Stretching zero-point energy of trifluoromethanol

Consider the 5 bonds of trifluoromethanol (SMILES OC(F)(F)F), leaving out all other motion: 1 and 2 are C–F (1.346 Å, a = 2.1 Å⁻¹); 3 is C–O (1.344 Å, a = 2.11 Å⁻¹); 4 is C–F (1.325 Å, a = 2.1 Å⁻¹); 5 is O–H (0.969 Å, a = 2.31 Å⁻¹). With Δrᵢ a bond's extension and aᵢ its Morse parameter, let xᵢ = aᵢΔrᵢ ∈ ℝ, pᵢ = −i∂/∂xᵢ and yᵢ = 1 − exp(−xᵢ). Wilson's kinetic matrix and B3LYP/def2-SVP force constants, rounded and without couplings under 0.4%, give symmetric matrices g and f. In cm⁻¹, H = p·gp + y·fy, with

p·gp = 10.1(p₁² + p₂² + p₄²) + 10.9p₃² + 94.9p₅² − 3.5p₁p₂ − 4.7(p₁p₃ + p₂p₃) − 4(p₁p₄ + p₂p₄ + p₃p₄) − 3.4p₃p₅,
y·fy = 35100(y₁² + y₂²) + 40300y₃² + 39600y₄² + 38700y₅² + 9500(y₁y₂ + y₁y₃ + y₂y₃) + 9300(y₁y₄ + y₂y₄) − 590(y₁y₅ + y₂y₅) + 9200y₃y₄ − 330y₄y₅.

Bound its lowest eigenvalue E. All claims are about this model, not about experiment.

Bounds, including any figure marked "at least", are rounded outwards (lower ones down, upper ones up); within lower bounds, ε and d·η/2 are rounded up, and the bonds' energies down. The percentages below come from the printed numbers.

Uncoupled, each bond would be a Morse oscillator with energy √(gᵢᵢfᵢᵢ) − gᵢᵢ/4, in all 2·592.882 + 660.049 + 629.899 + 1892.686 = 4368.398. Since |2gᵢⱼpᵢpⱼ| ≤ ε(gᵢᵢpᵢ² + gⱼⱼpⱼ²) for ε = |gᵢⱼ|/√(gᵢᵢgⱼⱼ), and likewise for f, paying for the cross terms leaves the shares (0.403, 0.403, 0.308, 0.411, 0.947) of the gᵢᵢ and (0.603, 0.603, 0.63, 0.629, 0.977) of the fᵢᵢ. So E ≥ 2·292.49 + 291.11 + 320.51 + 1820.89 = 3017.49, and with one quantum in bond 3 the next level is at least 3594.68.

Completing a square with any vector field F(x) gives p·gp ≥ div F − F·g⁻¹F. Take F = N(y − η) for a matrix N with diagonal d, so that div F = Σdᵢ(1 − yᵢ), and put η = f⁻¹d/2. What remains is a quadratic form, and

E ≥ tr N − d·η/2 whenever f − Nᵀg⁻¹N ⪰ 0.

For N = diag(433, 433, 453.7, 465.5, 1866.4) that matrix has the pivots 11900, 11300, 13100, 6610, 1.68, and E ≥ 3651.6 − 26.53. The choice N = √(gf) makes the matrix vanish. Its trace is half the sum of the harmonic frequencies 912.3, 1199.4, 1278.3, 1347.3, 3833.5, which before their rounding is at least 4285.40. It has d = (565.80, 565.80, 632.29, 605.30, 1916.21) and η = (0.00593, 0.00593, 0.00580, 0.00568, 0.0249), whose unrounded values give d·η/2 ≤ 30.74.

From above, take the product of exp(−bᵢ(1 − mᵢ)xᵢ + bᵢyᵢ), with b = (58.95, 58.95, 60.8, 62.62, 20.19) and means ⟨y⟩ = m = (0.00624, 0.00624, 0.00608, 0.00592, 0.0249). Its energy is 2169.54 (kinetic) + 2169.96 (variances) + 31.48 (m·fm). Ritz's method multiplies it by polynomials in y. Each distance below is to the best opposite bound, 4254.66 or 4255.07, relative to the anharmonic correction 30.74.

method | bound | distance | time
N diagonal | ≥ 3625.07 | 2050% | 20 ms
N on bonds that meet (19 entries) | ≥ 4249.9 | 17% | 30 ms
N full (25 entries) | ≥ 4254.66 | 1.3% | 10 ms
degree 0 (1 function) | ≤ 4371.0 | 378% | 30 ms
degree 2 (21 functions) | ≤ 4268.2 | 44% | 30 ms
degree 4 (126 functions) | ≤ 4256.8 | 7.0% | 40 ms
degree 6 (462 functions) | ≤ 4255.31 | 2.1% | 60 ms
degree 8 (1287 functions) | ≤ 4255.10 | 1.4% | 90 ms
degree 12 (6188 functions) | ≤ 4255.07 | 1.3% | 400 ms

Temple's inequality cannot start, since 3594.68 is 660 below the trial energy. So 4254.66 ≤ E ≤ 4255.07 for trifluoromethanol, and the uncoupled value is too high by at least 110.

Forcing some entries of N to zero, and maximizing its trace again, shows what the 5 kinds of pair with the largest |NᵢⱼNⱼᵢ| are worth; the loss is the fall in the lower bound. Couplings are relative to the geometric mean of the diagonal, and the correlation of the y's is the Ritz state's.

pairs | bonds | in g | in f | correlation | loss
(1,3) (2,3) | C–F, C–O | −0.224 | 0.126 | −0.168 | 130
(3,4) | C–O, C–F | −0.191 | 0.115 | −0.145 | 76
(1,4) (2,4) | C–F, C–F | −0.198 | 0.125 | −0.154 | 110
(1,2) | C–F, C–F | −0.173 | 0.135 | −0.149 | 52
(3,5) | C–O, O–H | −0.053 | 0 | −0.025 | 27

For other masses, recalculate the full N, and the Ritz value at degree 12 with b and m adapted to the new g. A deuteron on bond 5 makes g₅₅ = 50.31 and 3744.24 ≤ E ≤ 3744.65.

Gaps and ratios use the printed bounds unless stated. Intermediate decimals and uncertified values are each rounded from full precision. The final lower bound is that of the full N, kept to eight decimals.